Borromean windows of AABC and its parts, in barrier-ringed wells

Particles move in the three-dimensional continuum at zero total momentum, with H = Σkᵢpᵢ² + gΣxᵢⱼ v(rᵢⱼ), p = −i∇ and v(r) = −exp(−r²) + 0.05 exp(−(r/4)²). Here k = ħ²/2m is 1 for A, 1 for B and 1 for C, and x is 1 for AA, 1 for AB, 0.85 for AC and 1 for BC. Like particles are bosons. For AAB, AAC, ABC and AABC, numbered as written, bound the critical g above which H has negative spectrum. Which can be bound while none of their parts is?

Bounds are rounded outwards (lower ones down, upper ones up), which can only narrow a proved window. The table's ratios come from the printed bounds, and are also rounded outwards.

Counting nodes at zero energy shows that p² + gv first binds at g₀ ∈ [3.8762, 3.8763]. So a pair binds at g₀(kᵢ + kⱼ)/x, which is in [7.752, 7.753] for AA, [7.752, 7.753] for AB, [9.120, 9.121] for AC and [7.752, 7.753] for BC.
If the kinetic energy T is at least Σaᵢⱼpᵢⱼ², with each pᵢⱼ conjugate to rᵢⱼ, then H ≥ 0 for g ≤ g₀ min(a/x). The naive shares (kᵢ + kⱼ)/(number of bodies − 1) drop each pair's overall motion, and Hall and Post's (kᵢ + kⱼ)(mᵢ + mⱼ)/Σm do not. Better still, take a simplex with squared edges Dᵢⱼ, put (Dⱼₗ − Dᵢₗ)/2Dᵢⱼ of each spectator's pₗ into pᵢⱼ, match T whenever pᵢ = −pⱼ and the rest vanish, and tune D until a is nearly proportional to x. Shares and their equations are exact rationals, used unrounded, and decimals of a/x are rounded down. In the other direction, a trial state has negative energy above g = ⟨T⟩/⟨−Σxv⟩.

AAB. For AA and AB, the naive a/x = (1, 1) gives 3.876, and Hall and Post's (4/3, 4/3) gives 5.168. Edges D₁₂ = 1 and D₁₃ = 1 give p₁₂ = (p₁ − p₂)/2 and p₁₃ = (p₁ − p₃)/2. Matching needs
a₁₂ + (1/2) a₁₃ = 2
(1/4) a₁₂ + (5/4) a₁₃ = 2
so T = (4/3) p₁₂² + (4/3) (p₁₃² + p₂₃²). Now a/x ≥ (4/3, 4/3), and nothing binds up to 5.168.

AAC. For AA and AC, the naive a/x = (1, 20/17) gives 3.876, and Hall and Post's (4/3, 1.568) gives 5.168. Edges D₁₂ = 10 and D₁₃ = 11 give p₁₂ = (p₁ − p₂)/2 and p₁₃ = (p₁ − p₃)/2 + (1/22)p₂. Matching needs
a₁₂ + (50/121) a₁₃ = 2
(1/4) a₁₂ + (157/121) a₁₃ = 2
so T = (428/289) p₁₂² + (363/289) (p₁₃² + p₂₃²). Now a/x ≥ (1.480, 1.477), and nothing binds up to 5.725.

ABC. For AB, AC and BC, the naive a/x = (1, 20/17, 1) gives 3.876, and Hall and Post's (4/3, 1.568, 4/3) gives 5.168. Edges D₁₂ = 14, D₁₃ = 15 and D₂₃ = 14 give p₁₂ = (p₁ − p₂)/2 − (1/28)p₃, p₁₃ = (p₁ − p₃)/2 and p₂₃ = (p₂ − p₃)/2 + (1/28)p₁. Matching needs
a₁₂ + (1/4) a₁₃ + (169/784) a₂₃ = 2
(225/784) a₁₂ + a₁₃ + (225/784) a₂₃ = 2
(169/784) a₁₂ + (1/4) a₁₃ + a₂₃ = 2
so T = (2352/1681) p₁₂² + (2012/1681) p₁₃² + (2352/1681) p₂₃². Now a/x ≥ (1.399, 1.408, 1.399), and nothing binds up to 5.422.

AABC. For AA, AB, AC and BC, the naive a/x = (2/3, 2/3, 0.7843, 2/3) gives 2.584, and Hall and Post's (1, 1, 20/17, 1) gives 3.876. Edges D₁₂ = 63, D₁₃ = 62, D₁₄ = 67 and D₃₄ = 64 give p₁₂ = (p₁ − p₂)/2, p₁₃ = (p₁ − p₃)/2 − (1/124)p₂ − (3/124)p₄, p₁₄ = (p₁ − p₄)/2 + (2/67)p₂ + (1/67)p₃ and p₃₄ = (p₃ − p₄)/2 + (5/128)(p₁ + p₂). Matching needs
a₁₂ + 0.5163 a₁₃ + 0.4421 a₁₄ ≈ 2
(1/4) a₁₂ + 1.2420 a₁₃ + 0.2355 a₁₄ + 0.2125 a₃₄ ≈ 2
(1/4) a₁₂ + 0.2750 a₁₃ + 1.2807 a₁₄ + 0.2906 a₃₄ ≈ 2
0.4528 a₁₃ + 0.5303 a₁₄ + a₃₄ ≈ 2
so T ≈ 1.066 p₁₂² + 1.047 (p₁₃² + p₂₃²) + 0.8894 (p₁₄² + p₂₄²) + 1.054 p₃₄². Now a/x ≥ (1.066, 1.046, 1.046, 1.054), and nothing binds up to 4.054.

Sums of correlated Gaussians (their number and time in brackets) give upper bounds. The last column is the critical g relative to the g at which one of the cluster's pairs first binds, so it is at most 1.
cluster | critical g ≥ | ≤, small basis | ≤, large basis | ratio
AAB | 5.168 | 5.688 (8, 0.1 s) | 5.684 (32, 1.0 s) | [0.666, 0.734]
AAC | 5.725 | 6.308 (8, 0.1 s) | 6.303 (32, 1.2 s) | [0.738, 0.814]
ABC | 5.422 | 5.989 (8, 0.1 s) | 5.973 (32, 0.9 s) | [0.699, 0.771]
AABC | 4.054 | 4.623 (10, 0.3 s) | 4.614 (48, 5.2 s) | [0.522, 0.596]
AAB is bound with no bound part for 5.684 < g ≤ 7.752. AAC is bound with no bound part for 6.303 < g ≤ 7.752. ABC is bound with no bound part for 5.973 < g ≤ 7.752. AABC is bound with no bound part for 4.614 < g ≤ 5.168.